Three qubits on a triangle with XY exchange, and one mode with transverse coupling

With Pauli matrices X, Y, Z and an untruncated oscillator a, in units of a's quantum,
H = 0.25(Z₁ + Z₂ + Z₃) − 0.25(X₁X₂ + Y₁Y₂ + X₁X₃ + Y₁Y₃ + X₂X₃ + Y₂Y₃) + a†a + 0.4X₂(a + a†).
Bound the ground energy E from below, by sums of squares and by constraints on the ground state's moments.

Bounds are rounded outwards (lower ones down, upper ones up). Gaps and percentages come from the printed numbers.

H is real and commutes with Z₁Z₂Z₃(−1)^(a†a) and the relabelling (3 → 1, 1 → 3). A Ritz state with up to 6 quanta gives E ≤ −1.34877442, which is S ≈ 0.0988 below the uncoupled level at −1.250. Dropping the square A†A with A = 0.4X₂ + a leaves −0.16 + 0.25(Z₁ + Z₂ + Z₃) − 0.25(X₁X₂ + Y₁Y₂ + X₁X₃ + Y₁Y₃ + X₂X₃ + Y₂Y₃), so E ≥ −1.4100, a gap of 0.62 S.

Any other squares A†A may be dropped too, if what remains acts on the qubits alone. Letting A combine a, a† and qubit operators of the same symmetry gives −1.3528, closing 93% of that gap. Further terms in A, the best pair first, with the runners-up in brackets:
Z₁Z₂Z₃a and Z₁Z₂Z₃a†: −1.34897, 99.7% closed (in their place, the pair with Y₁Z₂Y₃a would reach about −1.34920 and that with X₁Z₂X₃a −1.35053).

Pruned and rounded, such a certificate is H = R + Σ Qᵢⱼvᵢ†vⱼ, with Q positive semidefinite and given by its lower triangle:
v = (X₂, i(Y₁Z₂ + Z₂Y₃), Y₁X₂Y₃, iY₁Y₂Y₃, iZ₁Y₂Z₃, a, a†, Z₁Z₂Z₃a, Z₁Z₂Z₃a†),
Q = [0.171; −0.072, 0.045; 0.031, −0.022, 0.013; −0.106, 0.065, −0.032, 0.097; −0.02, 0.026, −0.006, 0.039, 0.086; 0.188, −0.021, −0.011, −0.03, 0.002, 0.51; 0.032, −0.021, 0.011, −0.03, −0.01, 0.003, 0.011; 0.018, 0.019, 0.01, 0.028, 0.189, −0.009, −0.003, 0.47; 0.03, −0.019, 0.01, −0.028, −0.009, 0.003, 0.009, −0.003, 0.009].
Expanding reproduces H's terms with oscillators, for example:
X₂a: 0.188 + 0.032 + 0.189 − 0.009 = 0.4
a†a: 0.51 + 0.011 + 0.47 + 0.009 = 1
iY₁Z₂a: 0.021 − 0.021 = 0
X₁Z₃a: 0.019 − 0.019 = 0
X₁X₂X₃a: −0.028 + 0.028 = 0
iX₁Y₂X₃a: 0.01 − 0.01 = 0
Y₁X₂Y₃a: −0.011 + 0.011 = 0
iY₁Y₂Y₃a: 0.03 − 0.03 = 0
iZ₁Y₂Z₃a: −0.018 + 0.03 − 0.002 − 0.01 = 0
a²: 0.003 − 0.003 = 0
What remains is R = −0.477 + 0.25(Z₁ + Z₃) + 0.186Z₂ − 0.25(X₁X₂ + X₂X₃) − 0.062(Y₁Y₂ + Y₂Y₃) − 0.172X₁X₃ − 0.402Y₁Y₃ − 0.052(X₁X₂Z₃ + Z₁X₂X₃) + 0.012X₁Z₂X₃ − 0.212Y₁Z₂Y₃ − 0.058Z₁Z₂Z₃, whose lowest eigenvalue gives E ≥ −1.36. This short version closes 82% of the first gap.

Allowing every A that is linear in the oscillator is the same as minimizing ⟨H⟩ over moments of degree 2 with all ⟨A†A⟩ ≥ 0, and gives −1.34877443. An eigenstate also has ⟨[H, O]⟩ = 0.
A ground state has ⟨O†[H, O]⟩ ≥ 0 as well, since O cannot lower its energy. One case limits the fourth moment:
O = a²: ⟨0.8X₂a†²a + 2a†²a²⟩ ≤ 0.

With O running over the products whose commutator fits the degree, and ⟨Oᵢ†[H, Oⱼ]⟩ a positive matrix, these constraints leave the bound at −1.34877443, a gap of 1.0e-7 S, both at degree 2 (67 moments, 0.3 s) and at degree 4 (161 moments, 2 s). The solver's residuals are bounded with the ground state's ‖aᵏψ‖ ≤ 0.4ᵏ, which follows from taking those powers for O. Maximizing ⟨H⟩ under all the constraints gives E ≤ −1.3487743 with no trial state.

With ⟨H⟩ held below the Ritz bound, the squares and commutators of degree 4, with the limits on fourth moments, enclose these moments of the equal mixture of ground states:
moment | optimum with squares of degree 2 (uncertified) | proved
⟨Z₁⟩ | −0.340 | [−0.3399, −0.3398]
⟨Z₂⟩ | −0.296 | [−0.2963, −0.2962]
⟨X₁X₂⟩ | 0.695 | [0.6945, 0.6946]
⟨Y₁Y₂⟩ | 0.590 | [0.5904, 0.5905]
⟨X₁X₃⟩ | 0.683 | [0.6827, 0.6828]
⟨Y₁Y₃⟩ | 0.626 | [0.6257, 0.6258]
⟨X₂a⟩ | −0.257 | [−0.2571, −0.2570]
⟨a²⟩ | 0.103 | [0.1028, 0.1029]
⟨a†a⟩ | 0.070 | [0.0704, 0.0705]